Certifying the spin gap of a 10-site piece of the triangular lattice in the attractive Hubbard model

The sites, with one orbital each, lie on a triangular grid:

   1   2       3
 4   5   6   7   8
   9  10

The 16 nearest-neighbour bonds are 1–2, 4–5–6–7–8, 9–10, 1–4, 1–5, 2–5, 2–6, 3–7, 3–8, 4–9, 5–9, 5–10 and 6–10. The Hamiltonian is H = −t Σ hᵢⱼ + U Σ nᵢ↑nᵢ↓, where hᵢⱼ = Σσ (c†ᵢσ cⱼσ + h.c.) hops along a bond. Here t = 1 and U = −2, so energies are in units of t.

For 12 electrons in this finite lattice model, E(S) is the lowest energy with total spin S. Which spin lies lowest, and by how much?

Bounds are rounded outwards (lower ones down, upper ones up). Gaps and percentages come from the rounded numbers.

The one-electron levels are −3.688, −2.137, −1 (twice), 0.571, 1 (twice), 1.388, 1.703 and 2.163, so 12 free electrons leave an open shell, with two in the two orbitals at 1. That level is spanned by |3⟩ − |8⟩ and |1⟩ − |2⟩ − |9⟩ + |10⟩, which share no site. Lieb's theorem for attraction gives a singlet ground state, but not the size of the gap. The table has the first four of the five possible spins.

S | multiplets | free electrons | E(S) ≤ (Lanczos vector)
0 | 13,860 | −12.51 | −21.008
1 | 20,790 | −12.51 | −20.039
2 | 8,250 | −11.69 | −18.387
3 | 1,155 | −8.99 | −14.545

The trial states suggest Δ = E(1) − E(0) ≈ 0.969, but a positive lower bound on Δ needs a lower bound on E(1) above −21.008. We minimize ⟨H⟩ over moments for which ⟨A†B⟩ is a positive semidefinite matrix, and verify the dual solution in interval arithmetic. The sector enters as ⟨A†Z⟩ = 0 for Z = Σnᵢ − 12 and the total Sᶻ − S and S⁺, which annihilate a multiplet's top state. Moments are averaged over the four permutations of the sites that preserve H. Rung 0 draws A and B from 1, cᵢσ, nᵢ, nᵢ↑nᵢ↓, cᵢ↑cᵢ↓ and the spins Sᵢ, and each later rung adds a family, all together with adjoints, spin-rotated images and i ↔ j.

rung | added | moments | seconds | E(0) ≥ | E(1) ≥ | Δ ≥ | Δ ≤
0 | – | 186 and 337 | 0.1 | −24.508 | −22.508 | −1.500 | 4.469
1 | nᵢ↓cᵢ↑ on the 10 sites | 258 and 481 | 0.2 | −21.645 | −20.714 | 0.294 | 1.606
2 | c†ⱼ↓cᵢ↑cᵢ↓ on the 16 bonds | 678 and 1316 | 1.3 | −21.547 | −20.591 | 0.417 | 1.508
3 | nᵢcⱼ↑ on the 16 bonds | 1331 and 2603 | 7.8 | −21.202 | −20.279 | 0.729 | 1.163
4 | c†ₖ↓cᵢ↑cᵢ↓ on the 14 pairs i, k two bonds apart | 2111 and 4165 | 28 | −21.141 | −20.219 | 0.789 | 1.102

Rung 1 is the first to prove Δ > 0, and the last bracket is 32% as wide as the expected gap. For the other spins, rung 0 without the condition on S⁺ gives E(S) ≥ −19.692 for all S ≥ 2. So the ground state is a singlet, and these bounds put every other spin at least 0.789 higher. The differences of each rung's two lower bounds, 0.931, 0.956, 0.923 and 0.922 from rung 1 on, are only estimates. At rung 2, a rotation-invariant mixture with only ⟨S²⟩ ≥ 2 has 678 moments and gives E(1) ≥ −21.547, a loss of 0.956. Keeping Sᶻ = 1 but dropping the condition on S⁺ gives −20.591, with no loss at these digits.

Some uncertified moments at rung 4, beside the symmetry-averaged trial states', are:

moment | S = 0, optimum | S = 0, trial | S = 1, optimum | S = 1, trial
⟨Sᶻ₁⟩ | 0.000 | 0.000 | 0.129 | 0.141
⟨Sᶻ₂⟩ | 0.000 | 0.000 | 0.120 | 0.149
⟨Sᶻ₃⟩ | 0.000 | 0.000 | 0.124 | 0.034
⟨Sᶻ₄⟩ | 0.000 | 0.000 | 0.080 | 0.112
⟨Sᶻ₅⟩ | 0.000 | 0.000 | 0.029 | 0.026
⟨Sᶻ₆⟩ | 0.000 | 0.000 | 0.068 | 0.097
⟨Sᶻ₇⟩ | 0.000 | 0.000 | 0.076 | 0.117
⟨h₁₂⟩ | 1.007 | 1.153 | 0.759 | 0.741
⟨h₁₄⟩ | 0.923 | 0.946 | 0.868 | 0.914
⟨h₁₅⟩ | 0.737 | 0.743 | 0.740 | 0.731
⟨h₂₅⟩ | 0.790 | 0.810 | 0.765 | 0.761
⟨h₂₆⟩ | 0.696 | 0.698 | 0.707 | 0.776
⟨h₃₇⟩ | 0.490 | 0.413 | 0.638 | 0.733
⟨h₃₈⟩ | 0.148 | −0.071 | 0.524 | 0.127
⟨h₄₅⟩ | 0.637 | 0.619 | 0.624 | 0.656
electrons per orbital at 0.571 | 1.753 | 1.833 | 1.557 | 1.221
electrons per orbital at 1.000 | 1.054 | 1.042 | 1.091 | 1.270
electrons per orbital at 1.388 | 0.165 | 0.122 | 0.246 | 0.247
electrons per orbital at 1.703 | 0.053 | 0.045 | 0.068 | 0.046

For other values of U the first rungs give these lower bounds on Δ.

U | E(0) ≤ | E(1) ≤ | difference | rung 1 | rung 2
−8 | −52.083 | −47.230 | 4.853 | 3.039 | 3.408
1 | −9.128 | −9.124 | 0.004 | −0.223 | −0.195
2 | −6.005 | −6.005 | 0.000 | −0.687 | −0.644
4 | −0.430 | −0.493 | −0.063 | −1.557 | −1.479
8 | 8.985 | 8.862 | −0.123 | −2.401 | −2.321
16 | 25.735 | 25.709 | −0.026 | −2.764 | −2.718